A two-dimensional acceptor with heavy–light hole mixing

In effective atomic units H = ½p² + 0.1[(p_x² − p_y²)σ_x + 2p_xp_yσ_y] − 2σ_z − 1/r, with Pauli matrices σ for the two hole subbands. Enclose E, the lowest level with F_z = L_z + σ_z = 3, in the 2D continuum.

Bounds are rounded outwards (lower ones down, upper ones up). Gaps and percentages come from the printed numbers.

The bands' inverse masses are 0.8 and 1.2. At p = 0 the states σ_z = 1, −1 have energies −2 and 2, so the lowest edge is E₀ = −2. The kinetic energy is ½p·Gp for a 4×4 matrix G, whose symmetric choice has eigenvalues 0.6, 1 (×2) and 1.4. The momenta commute, so 0.2iε_abσ_z can be added to G_ab for free, which makes them 0.8 (×3) and 1.6.

The kinetic energy is at least 0.4p², and the sector's lowest Coulomb level has n = 5/2, so E ≥ −1/(2·0.8·2.5²) − 2 ≥ −2.10000. From above, the trial function r² e^(−λr) with n, m, spin = 5/2, 2, ↑ has ⟨H⟩ = 0.5λ² − 0.4λ − 2, and λ = 0.4 gives E ≤ −2.08.

To prove E ≥ ε, show that H − ε has no negative eigenvalue. For a share t of the kinetic energy, write H − ε = [t(p² + λ²)/2 − 1/r] + W. The bracket is diagonal in the Sturmians, which are Coulomb functions with the common exponent λ and ⟨1/r⟩ = 1. Its entries are tλn − 1, with n = radial nodes + |m| + ½, so only the first few are negative. W is a sum of squares ‖Xψ‖². Projecting each Xψ on a few Sturmians can only lower it, and leaves a finite matrix (Bazley–Fox).

Take t = 0.79, λ = 0.47 and ε = −2.08726, so that W = ½p·(G − 0.79)p + diag(0.0000045, 4.0000045). Drop the last term, which is positive. Let c₁ to c₈ be ψ's coefficients on (n, m, spin) = (5/2, 2, ↑), (7/2, 2, ↑), (9/2, 2, ↑), (9/2, 4, ↓), (11/2, 2, ↑), (11/2, 4, ↓), (13/2, 2, ↑), (13/2, 4, ↓). The bracket is nonnegative on all others, and on these it gives
  −0.07175c₁² + 0.29955c₂² + 0.67085c₃² + 0.67085c₄² + 1.04215c₅² + 1.04215c₆² + 1.41345c₇² + 1.41345c₈².
Projected on n ≤ 11/2, the term in p·(G − t)p adds
  0.1219(c₁ + 0.4157c₂ − 0.08197c₃ − 1.269c₄ − 0.1530c₅ − 0.5172c₆ − 0.07870c₇ − 0.2103c₈)²
  + 0.1376(c₂ + 0.4240c₃ + 0.07631c₄ − 0.3682c₅ − 1.244c₆ − 0.1893c₇ − 0.5059c₈)²
  + 0.1268(c₃ + (10√7/147)c₄ + 0.02311c₅ + 0.006352c₆ − 0.4466c₇ − 1.193c₈)²
  + 0.02017(c₄ + 0.2539c₆ − 0.03553c₈)²
  + 0.006967(c₅ + (10√3/63)c₆ + (√2/2)c₇ + (10√15/63)c₈)²
  + 0.01747(c₆ + (√5/5)c₈)²
  + 0.002350(c₇)²
  + 0.01365(c₈)².
The sum has the diagonal 0.0502, 0.458, 0.823, 0.892, 1.07, 1.31, 1.45, 1.65. Eliminating c₈ down to c₁ gives the pivots 1.65, 1.45, 1.30, 1.07, 0.888, 0.797, 0.420, 0.018. With no negative pivots, E ≥ −2.08726.

Now every square is projected on n ≤ N + 1. The upper bound is Rayleigh–Ritz's on n ≤ N, with its own λ, and both are checked in interval arithmetic.
N | functions | λ | t | lower | upper | gap/binding | seconds, given λ
5/2 | 1 | 0.5 | 0.68 | −2.0856 | −2.08000 | 0.070 | 0.05
7/2 | 2 | 0.55 | 0.53 | −2.08101 | −2.08000 | 0.013 | 0.05
9/2 | 4 | 0.6 | 0.44 | −2.08029 | −2.080078 | 0.0026 | 0.05
13/2 | 8 | 0.6 | 0.44 | −2.080143 | −2.0801151 | 3.5e-4 | 0.05
17/2 | 12 | 0.8 | 0.25 | −2.0801241 | −2.08012052 | 4.5e-5 | 0.06
23/2 | 18 | 0.8 | 0.25 | −2.08012169 | −2.08012130 | 4.9e-6 | 0.06
31/2 | 26 | 1 | 0.16 | −2.080121452 | −2.080121423 | 3.6e-7 | 0.06
The binding energy obeys 0.080121423 ≤ E₀ − E ≤ 0.080121452, and relative gaps use its lower end. The earlier lower bounds fall short of the best upper one by 25% (heaviest mass) and 8.9% (the worked projection).

The best Ritz function's moments (uncertified), with the first trial's in brackets, are ⟨1/r⟩ ≈ 0.160 (0.160), ⟨r⟩ ≈ 7.48 (7.50), ⟨p²⟩ ≈ 0.161 (0.160) and ⟨σ_z⟩ ≈ 1.00 (1.00). The weights of abs(m) = 2 and 4 are 0.999971 and 2.9e-5.

Varying the coefficient of −σ_z:
coefficient of −σ_z | E₀ | binding at least | at most
0 | 0 | 0.084133 | 0.084135
1 | −1 | 0.080232 | 0.080233
2 | −2 | 0.080121 | 0.080122
4 | −4 | 0.080062 | 0.080063
8 | −8 | 0.080031 | 0.080032

The sector's lowest level of H + gσ_z is concave in g, and its slope is the mean ⟨σ_z⟩. So the chords between lower bounds at ±g and E ≤ −2.080121423 enclose that mean.
g | lower at g | lower at −g | mean ≥ | ≤
0.6 | −1.480170157 | −2.680094466 | 0.999918 | 0.999956
0.06 | −2.020125026 | −2.140118076 | 0.9999399 | 0.9999443
0.006 | −2.074121800 | −2.086121105 | 0.9999371 | 0.9999470